Ground-state bootstrap of a Fermi–Pasta–Ulam–Tsingou chain with fixed ends

On the whole of ℝ³, with ħ = 1, H = ½(p_x² + p_y² + p_z²) + V and
  V = [x⁴ + (y − x)⁴ + (z − y)⁴ + z⁴].
Bound the ground energy E₀ on both sides.

Bounds, including derived ones, are rounded outwards (lower ones down, upper ones up). Widths, growth factors and percentages come from the printed numbers, and keep two significant digits.

Expanded, V = 2x⁴ − 4x³y + 6x²y² − 4xy³ + 2y⁴ − 4y³z + 6y²z² − 4yz³ + 2z⁴. The ground state is invariant under (x, y, z) → (−x, −y, −z) and (x, z) → (z, x). The partial derivatives of V are
  V_x = 8x³ − 12x²y + 12xy² − 4y³
  V_y = −4x³ + 12x²y − 12xy² + 8y³ − 12y²z + 12yz² − 4z³
  V_z = −4y³ + 12y²z − 12yz² + 8z³
Stationarity, ⟨[H, O]⟩ = 0, gives
  O = xp_x: ⟨p_x²⟩ = 8⟨x⁴⟩ − 12⟨x³y⟩ + 12⟨x²y²⟩ − 4⟨xy³⟩
  O = yp_y: ⟨p_y²⟩ = −4⟨x³y⟩ + 12⟨x²y²⟩ − 12⟨xy³⟩ + 8⟨y⁴⟩ − 12⟨y³z⟩ + 12⟨y²z²⟩ − 4⟨yz³⟩
  O = xp_y − yp_x: −4⟨x⁴⟩ + 4⟨x³y⟩ − 4⟨xy³⟩ − 12⟨xy²z⟩ + 12⟨xyz²⟩ − 4⟨xz³⟩ + 4⟨y⁴⟩ = 0
  O = yp_z − zp_y: 4⟨x³z⟩ − 12⟨x²yz⟩ + 12⟨xy²z⟩ − 4⟨y⁴⟩ + 4⟨y³z⟩ − 4⟨yz³⟩ + 4⟨z⁴⟩ = 0
So E₀ = ⟨ε⟩, with ε = 6x⁴ − 12x³y + 18x²y² − 12xy³ + 6y⁴ − 12y³z + 18y²z² − 12yz³ + 6z⁴.

Every state has ⟨O†O⟩ ≥ 0, and the ground state also has ⟨O†[H, O]⟩ ≥ 0, as O cannot lower its energy. For O = ∂_x + W, with a polynomial W, these are ⟨P⟩ ≥ 0 and ⟨N⟩ ≥ 0, where
  P = xV_x + W² − W_x, N = ½V_xx − 2WV_x + 0.5|∇W|², and likewise in the other variables.

From below:
  O = ∂_x + 1.7x − 0.6y − 0.1z: P₁ = 8x⁴ − 12x³y + 12x²y² − 4xy³ + 2.89x² − 2.04xy − 0.34xz + 0.36y² + 0.12yz + 0.01z² − 1.7
  O = ∂_y − 0.6x + 1.8y − 0.6z: P₂ = −4x³y + 12x²y² − 12xy³ + 8y⁴ − 12y³z + 12y²z² − 4yz³ + 0.36x² − 2.16xy + 0.72xz + 3.24y² − 2.16yz + 0.36z² − 1.8
  O = ∂_z − 0.1x − 0.6y + 1.7z: P₃ = −4y³z + 12y²z² − 12yz³ + 8z⁴ + 0.01x² + 0.12xy − 0.34xz + 0.36y² − 2.04yz + 2.89z² − 1.7
  ε − 0.5P₁ − 0.5P₂ − 0.5P₃ = 2x⁴ − 4x³y + 6x²y² − 4xy³ + 2y⁴ − 4y³z + 6y²z² − 4yz³ + 2z⁴ − 1.63x² + 2.04xy − 0.02xz − 1.98y² + 2.04yz − 1.63z² + 2.6
This equals 1.86 + vᵀGv, where the positive pivots of G's Gaussian elimination show that it is a sum of squares:
  v = (z², yz, y², xz, xy, x², 1), G = [2, −2, 1.04, 0, −0.159, −0.072, −0.815; −2, 3.92, −2, 0.159, 0.16, −0.159, 1.02; 1.04, −2, 2, −0.16, −2, 1.04, −0.99; 0, 0.159, −0.16, 0.144, 0.159, 0, −0.01; −0.159, 0.16, −2, 0.159, 3.92, −2, 1.02; −0.072, −0.159, 1.04, 0, −2, 2, −0.815; −0.815, 1.02, −0.99, −0.01, 1.02, −0.815, 0.74], pivots ≈ 2.0, 1.9, 0.98, 0.12, 0.16, 0.85, 0.029
Hence E₀ ≥ 1.86.

From above:
  O = ∂_x + 3.8x − 0.2y − 0.1z: N₄ = −60.8x⁴ + 94.4x³y + 1.6x³z − 96x²y² − 2.4x²yz + 35.2xy³ + 2.4xy²z − 1.6y⁴ − 0.8y³z + 12x² − 12xy + 6y² + 7.245
  O = ∂_y − 0.2x + 3.8y − 0.2z: N₅ = −1.6x⁴ + 35.2x³y − 1.6x³z − 96x²y² + 4.8x²yz + 94.4xy³ − 9.6xy²z + 4.8xyz² − 1.6xz³ − 60.8y⁴ + 94.4y³z − 96y²z² + 35.2yz³ − 1.6z⁴ + 6x² − 12xy + 12y² − 12yz + 6z² + 7.26
  O = ∂_z − 0.1x − 0.2y + 3.8z: N₆ = −0.8xy³ + 2.4xy²z − 2.4xyz² + 1.6xz³ − 1.6y⁴ + 35.2y³z − 96y²z² + 94.4yz³ − 60.8z⁴ + 6y² − 12yz + 12z² + 7.245
  −ε − 0.13N₄ − 0.14N₅ − 0.13N₆ = 2.128x⁴ − 5.2x³y + 0.016x³z + 7.92x²y² − 0.36x²yz − 5.688xy³ + 0.72xy²z − 0.36xyz² + 0.016xz³ + 2.928y⁴ − 5.688y³z + 7.92y²z² − 5.2yz³ + 2.128z⁴ − 2.4x² + 3.24xy − 3.24y² + 3.24yz − 2.4z² − 2.9001
This equals −4.4 + vᵀGv:
  v = (z², yz, y², xz, xy, x², 1), G = [2.128, −2.6, 1.35, 0.008, −0.15, −0.061, −1.2; −2.6, 5.22, −2.844, −0.03, 0.36, −0.15, 1.62; 1.35, −2.844, 2.928, 0, −2.844, 1.35, −1.62; 0.008, −0.03, 0, 0.122, −0.03, 0.008, 0; −0.15, 0.36, −2.844, −0.03, 5.22, −2.6, 1.62; −0.061, −0.15, 1.35, 0.008, −2.6, 2.128, −1.2; −1.2, 1.62, −1.62, 0, 1.62, −1.2, 1.4999], pivots ≈ 2.1, 2.0, 1.4, 0.12, 0.068, 0.61, 0.061
Hence E₀ ≤ 4.4.

Give weight 1 to x, y and z and weight 2 to each momentum. Both conditions, for all O up to a total weight, and stationarity, for products of two such O, form a semidefinite program in the moments. Its least and greatest ⟨H⟩ bound E₀, and its duals are checked exactly. The width between the bounds is relative to the zero-point energy, E₀ − min V ≈ 2.73.

constraints | free moments | lower | upper | width | seconds
⟨V⟩ with position moments only | 13 | 0 | none | — | 0.03
weight 2, without ⟨O†[H, O]⟩ ≥ 0 | 12 | 1.93 | none | — | 0.03
weight 2 (13 operators) | 12 | 1.93 | 4.00 | 0.76 | 0.05
weight 3 (32 operators) | 32 | 2.7259 | 2.808 | 0.030 | 0.1
weight 4 (71 operators) | 65 | 2.732107 | 2.7332 | 4.0×10⁻⁴ | 0.7
weight 5 (140 operators) | 129 | 2.73215150 | 2.7321540 | 9.2×10⁻⁷ | 6
weight 6 (259 operators) | 225 | 2.73215177 | 2.73215179 | 7.3×10⁻⁹ | 76

Trial states give E₀ ≤ 3.02 (Hartree product) and E₀ ≤ 2.73215178 (24 oscillator states a variable). The bootstrap's upper bound passes the first at weight 3.

With constraints left out at weight 4, each bound's distance from the opposite end of the best interval, [2.73215177, 2.73215178], grows by the factor in brackets:

restriction | lower | upper
momenta appear in no product | 2.715 (×380) | 3.73 (×950)
no O above weight 2 mixes variables | 2.49 (×5400) | 3.18 (×430)
no O above weight 2 mixes three variables | 2.732077 (×1.7) | 2.7336 (×1.4)
⟨O†O⟩ only to weight 3 | 2.7266 (×120) | 2.757 (×24)
no O of weight 4 acts on x or z | 2.7270 (×120) | 2.802 (×67)

The same constraints bound other means. The further columns are uncertified.

mean of | certified at weight 4 | a loose optimum at weight 2, without ⟨O†[H, O]⟩ ≥ 0 | Hartree product state
x² | [0.24158, 0.24202] | 0.34 | 0.20
y² | [0.25857, 0.25920] | 0.36 | 0.17
xy | [0.08676, 0.08713] | 0.13 | 0 within 10⁻⁴
xz | [0.03990, 0.04028] | 0.064 | 0 within 10⁻⁴
x⁴ | [0.16190, 0.16217] | 0.12 | 0.11
p_x² | [1.20143, 1.20210] | 0.84 | 1.28

The covariance of x and y is in [0.08676, 0.08713], so they are correlated. The variance of x is at least 0.241, so the dipole sum rule makes its polarizability at least 4 × 0.241² ≥ 0.232. A Gaussian with variances 0.19, 0.17 and 0.19 gives E₀ ≤ 3.046, above the best upper bound by 11% of the zero-point energy.